Temple's bound for an excited level of Li₄H₄¹⁵⁺ as a 4-pointed star

Nuclei 1–4 (charge 1) are at height z = 0, 0.42 from the z axis, at azimuths 0°, 90°, 180° and 270°; nuclei 5–8 (charge 3) are at height z = 0, 0.66 from the z axis, at azimuths 45°, 135°, 225° and 315°. They are held fixed. An electron in ℝ³, at distances r₁, …, r₈ from them, has H = −½Δ − 1/r₁ − 1/r₂ − 1/r₃ − 1/r₄ − 3/r₅ − 3/r₆ − 3/r₇ − 3/r₈ in atomic units. We enclose the lowest level E that transforms like z under D₄h, about the centroid, from a trial function's mean ⟨H⟩ and variance σ².

Bounds are rounded outwards (lower ones down, upper ones up), and gaps come from the printed numbers. Each basis's ⟨H⟩ and Eckart's numerator are rounded up, and ρ and Eckart's denominator down.

The point group D₄h makes the sites within {1–4} and {5–8} equivalent. The distances, which the sums use unrounded, are
site | to 1 | to 2 | to 3 | to 4 | to 5 | to 6 | to 7 | to 8 | others' charge/distance, summed
1 | 0 | 0.594 | 0.84 | 0.594 | 0.469 | 1.002 | 1.002 | 0.469 | 23.3
5 | 0.469 | 0.469 | 1.002 | 1.002 | 0 | 0.933 | 1.32 | 0.933 | 15.0

All trial functions below have E's symmetry. If ρ is at most the next level of that symmetry, then ⟨(H−E)(H−ρ)⟩ ≥ 0, so E ≥ ⟨H⟩ − σ²/(ρ − ⟨H⟩) once ⟨H⟩ < ρ. Birman–Schwinger with N Sturmian shells on each of the 8 sites and a bounded tail certifies these floors under the first three such levels:
N | lowest | second | third | time
2 | −18.3 | −14.9 | −14.3 | 9 ms
4 | −14.4 | −8.55 | −7.87 | 10 ms
6 | −14.2 | −8.27 | −7.19 | 10 ms
8 | −14.2 | −8.24 | −7.14 | 20 ms
12 | −14.2 | −8.24 | −7.13 | 90 ms
20 | −14.16 | −8.236 | −7.119 | 2.9 s
So take ρ = −8.24.

Now give each site Gaussians with exponents 0.12×2.5ʲ, j = 0–16 for p, 0–7 for d and 2–5 for f, and keep their combinations of that symmetry; the interval integrals take 9.4 s. Temple uses the Ritz vector, and Lehmann's bound is Temple's maximized over the basis, which grows in j or in angular momentum, whichever gives the smaller σ². The split is the percentage of σ² within 0.03 of a site, from 0.03 to 0.3, and beyond 0.3 (uncertified).
basis | size | ⟨H⟩ | σ² ≤ | split | Temple | Lehmann | its gap/(−E)
p, j≤4 | 10 | −14.110 | 1.42 | 1/51/48 | −14.36 | −14.24 | 0.92%
p, j≤6 | 14 | −14.1258 | 0.692 | 1/23/76 | −14.244 | −14.171 | 0.32%
pd, j≤6 | 28 | −14.15681 | 0.0793 | 8/65/27 | −14.1703 | −14.1657 | 0.063%
pd, j≤8 | 34 | −14.15692 | 0.0306 | 8/26/66 | −14.1621 | −14.1594 | 0.018%
pdf, j≤8 | 50 | −14.157465 | 0.00589 | 44/33/23 | −14.15847 | −14.15833 | 0.0061%
pdf, j≤11 | 56 | −14.157466 | 0.00199 | 3/28/69 | −14.15781 | −14.15772 | 0.0018%
pdf, j≤16 | 66 | −14.157466 | 0.00199 | 3/28/69 | −14.15781 | −14.15771 | 0.0017%
In the last row Temple's bound is 0.00199/5.92 ≈ 0.00034 under ⟨H⟩, and beats the Sturmian floor −14.16.

Raising the top exponent from 183 to 2861 divides σ² by 3.0 and lifts Temple's bound by 0.00066, while the unrounded ⟨H⟩ moves by 2×10⁻⁶. In the row p, j≤6, Lehmann's vector cuts Temple's error, measured from −14.157466, 6.4-fold although only 80% of it is the wanted state; 20% is the last row's second Ritz state, at −8.23.

Leaving out some of the 66 functions moves the two unrounded bounds as follows:
left out | ⟨H⟩ rises by | Lehmann falls by
j>8 | 1.5×10⁻⁶ | 0.00061
exponents up to 0.3 | 7.7×10⁻⁶ | 3.1×10⁻⁵
d | 0.00062 | 0.0015
f | 0.00054 | 0.0011
those on {1–4} | 0.011 | 0.0098
those on {5–8} | 0.0054 | 0.045

The second level's floor from N = 2, −14.9, is under E itself and can't serve as ρ. With ρ = −8.55 from N = 4, Temple's last gap would be 0.00035 in place of 0.00034. Lehmann's method with two levels under ρ = −7.12 gives E ≥ −14.15769. Its floor for the second level of this symmetry is no better than the Sturmian one, which, with the second Ritz value, puts that level in [−8.2360, −8.2349], which is [5.9214, 5.9228] above E. By Eckart's inequality, at most (⟨H⟩ − E)/(ρ − E) ≤ 0.00023/5.91 ≤ 3.9×10⁻⁵ of the last Ritz vector's squared norm lies outside the true state. Altogether −14.15769 ≤ E ≤ −14.157466.